Weighted clusters for the mixed-spin (1/2, 1) Heisenberg model on a 1/8-depleted square lattice, J = (1, 1)

Spins 1/2 (A and C sites) and 1 (B sites) sit on an infinite square lattice with 1/8 of its sites removed. Its 2D cell has seven sites (A1, A2, B, C1 to C4), and C4(1,0) is C4 shifted by (1,0) cells. Each cell's twelve bonds form two symmetry classes:
class 1, J₁ = 1: A1–C1, A1–C2, A1–C3, A1–C4(1,0), A2–C1, A2–C2(0,−1), A2–C3(−1,−1), A2–C4 (making a connected net)
class 2, J₂ = 1: B–C1, B–C2, B–C3(−1,0), B–C4 (making four-arm stars)
H = Σ J Sᵢ·Sⱼ counts each bond once, with ħ = 1. Bound the ground-state energy per site, e.

Bounds are rounded outwards (lower ones down, upper ones up). Unless stated otherwise, gaps and percentages come from the printed numbers.

Let c₁, c₂ be the means of ⟨S·S⟩ over each class. Then e = (8/7)c₁ + (4/7)c₂. Adding angular momenta shows 2c₁ + c₂ ≥ −3/2 on a three-arm star (C1, A1, A2, B). Multiplying by 4/7 gives e ≥ −0.8572.

Any state bounds e from above. These repeat a unit along the given cell vectors, perhaps with commuting or disjoint gates on top, so that interval arithmetic can evaluate them on the infinite lattice.
optimized unit | repeated by | e ≤
seven unentangled spins | (1,0) (0,1) | −0.5714
seven spins with 12 commuting gates exp(−iθSᶻSᶻ), one a bond, in local axes | (1,0) (0,1) | −0.7308
two 14-site clusters | (2,0) (0,2) | −0.7342
two 14-site clusters joined by five 4-site gates | (2,0) (0,2) | −0.7660

For Anderson's cluster bound, spread one cell's total couplings, 8 for c₁ and 4 for c₂, over the matching terms in a cluster, to make an operator W. Averaged over its symmetry copies, ⟨W⟩ = 7e in the ground state, so e ≥ λ/7 for its lowest eigenvalue λ. The weights can be tuned, and other terms added with weights that cancel over equivalent places, since neither changes that average. These are six of 50 clusters tried with tuned weights, each the best trade-off of bound and simplicity in its size range, except V, picked as a weaker contrast:
I, C1 with its three neighbours: C1, B, A1, A2
II, C1 with its three neighbours and three further sites: C1, B, C3(−1,0), A1, A2, A1(−1,0), A2(0,1)
III, a square with its six neighbours: A1, C1, B, C2, A2, A2(0,1), C4, C3(−1,0), C3, C4(1,0)
IV, B with its four neighbours and eight further sites: B, C1, C3(−1,0), C2, C4, A1(−1,0), A2(0,1), A1, A2, C1(−1,0), C1(0,1), C2(−1,0), C4(0,1)
V, a class-2 bond with its five neighbours and six further sites: B, C1, C3(−1,0), A1, A2, C2, C4, A1(−1,0), A2(0,1), C2(0,−1), C4(1,0), C2(−1,0), C4(0,1)
VI, a square with its six neighbours and four further sites: A1, C1, B, C2, C3, C4(1,0), B(1,0), C4, C3(−1,0), A1(−1,0), A2, A2(0,1), C1(−1,0), C2(−1,0)

The table has certified lower bounds on e, with the number of free weights in brackets. The gap is from a row's best bound to the best trial state's energy, relative to that energy's magnitude, 0.7660.
cluster | sites | bonds by class | equal weights | tuned weights | added pair terms | added four-site terms | gap | seconds
I | 4 | 2+1 | −0.8572 | none free | none free | none free | 12% | <0.1
II | 7 | 4+2 | −0.8448 | none free | −0.8352 (1) | −0.8346 (3) | 9.0% | 0.2
III | 10 | 8+4 | −0.8640 | −0.8237 (4) | −0.8186 (10) | −0.8181 (67) | 6.8% | 2
IV | 13 | 12+4 | −0.8283 | −0.8082 (7) | −0.8027 (24) | not run | 4.8% | 2
V | 13 | 12+4 | −0.8455 | −0.8181 (3) | −0.8181 (6) | not run | 6.8% | 0.7
VI | 14 | 12+6 | −0.8513 | −0.8113 (7) | −0.8058 (28) | not run | 5.2% | 13
On IV, tuned weights close 32% of the gap from −0.8283 and added pair terms 8.8%. The 13 sites of IV beat the 14 of VI by 0.0031.

Number the sites of IV from 1 to 13. Each row's terms share its weight evenly.
for | terms | equal weight | mean in a ground state of that W | tuned weight
c₁ | 2–8, 2–9 | 4/3 | −0.385 | 0.4
c₁ | 3–6, 3–7 | 4/3 | −0.249 | 2.8
c₁ | 4–7, 5–6 | 4/3 | −0.237 | 1.8
c₁ | 4–8, 5–9 | 4/3 | −0.440 | 0.8
c₁ | 6–10, 7–11 | 4/3 | −0.442 | 1.1
c₁ | 6–12, 7–13 | 4/3 | −0.442 | 1.1
c₂ | 1–2 | 1 | −0.690 | 0.7
c₂ | 1–3 | 1 | −0.775 | 1.4
c₂ | 1–4, 1–5 | 2 | −0.704 | 1.9
Equal weights let c₁ be −0.442 on 6–12 but −0.237 on the equivalent 4–7. Tuning gives these two terms the weights 0.55 and 0.90, and both means become −0.350 in a mixture of the tuned W's lowest states. For total Sᶻ = 0, 1, 2, 3, 4, W's lowest levels are −5.6575, −5.6575, −5.5019, −5.1717, −4.1529, and no other sector goes below the least of them. With these rounded weights, interval Cholesky factorization proves W ≥ −5.6575, so e ≥ −0.8083. The table's −0.8082 comes from a separate certificate, with the weights tuned to seven decimals.

That optimum still tells apart operators that the lattice makes equivalent. Added terms equalize the sets (a), (b) and (c) in turn, each the best of up to four tried, using seven of the 17 further free weights.
set | added terms | mean just before its turn | weight
(a) | S·S on 6–7 | 0.191 | −1.2
(a) | S·S on 6–9, 7–8 | 0.225 | 1.15
(a) | S·S on 8–9 | 0.235 | 0.05
(b) | S·S on 2–4, 2–5 | 0.232 | −0.17
(b) | S·S on 3–4, 3–5 | 0.233 | −0.33
(b) | S·S on 10–12, 11–13 | 0.250 | 0.5
(c) | S·S on 2–6, 2–7 | −0.204 | 0.24
(c) | S·S on 3–8, 3–9 | −0.211 | 0.02
(c) | S·S on 4–6, 5–7 | −0.212 | −0.12
(c) | S·S on 4–9, 5–8 | −0.220 | −0.14
The nine earlier weights are now 0.52, 2.08, 2.06, 0.94, 1.2, 1.2, 0.85, 1.15, 2. With this rounding, W ≥ −5.6231, so e ≥ −0.8033, a gain of 0.005. With unrounded weights, the three steps bring 72%, 23% and 5% of the gain. The table's −0.8027 comes from a separate certificate, with all 24 free weights tuned to seven decimals.

The best lower bound is the table's entry for IV with added pair terms, whose certificate isn't printed. So −0.8027 ≤ e ≤ −0.7660, which is 0.1946 to 0.2313 below the unentangled state's −0.5714. Quantum Monte Carlo on 1008 sites at temperature 1/20 gives an uncertified −0.7761 ± 0.0002, 72% of the way from the lower bound to the upper.
uncertified mean | optimum of cluster IV | best trial state | difference × coefficient in e
c₁ | −0.3434 | −0.3198 | 0.0270
c₂ | −0.7180 | −0.7010 | 0.0097
The last column adds up to 0.0367, which is cluster IV's gap.

Retuning cluster IV, without added terms, at other values of J₂ gives these bounds, beside its uncertified means:
J₂ | e ≥ | c₁ | c₂
0.25 | −0.5107 | −0.36 | −0.66
0.5 | −0.6073 | −0.36 | −0.69
0.75 | −0.7069 | −0.35 | −0.70
1.25 | −0.9106 | −0.35 | −0.72
1.5 | −1.0138 | −0.34 | −0.72
2 | −1.2218 | −0.34 | −0.73
Used as a trial state at another J₂, the original ground state has energy e + ((4/7)c₂)(J₂ − 1), which can't be below that row's bound. Since e ≤ −0.7660, J₂ = 2 gives c₂ ≥ (−1.2218 + 0.7660)/(4/7) ≥ −0.798 and J₂ = 0.25 gives c₂ ≤ (−0.5107 + 0.7660)/(−3/7) ≤ −0.595.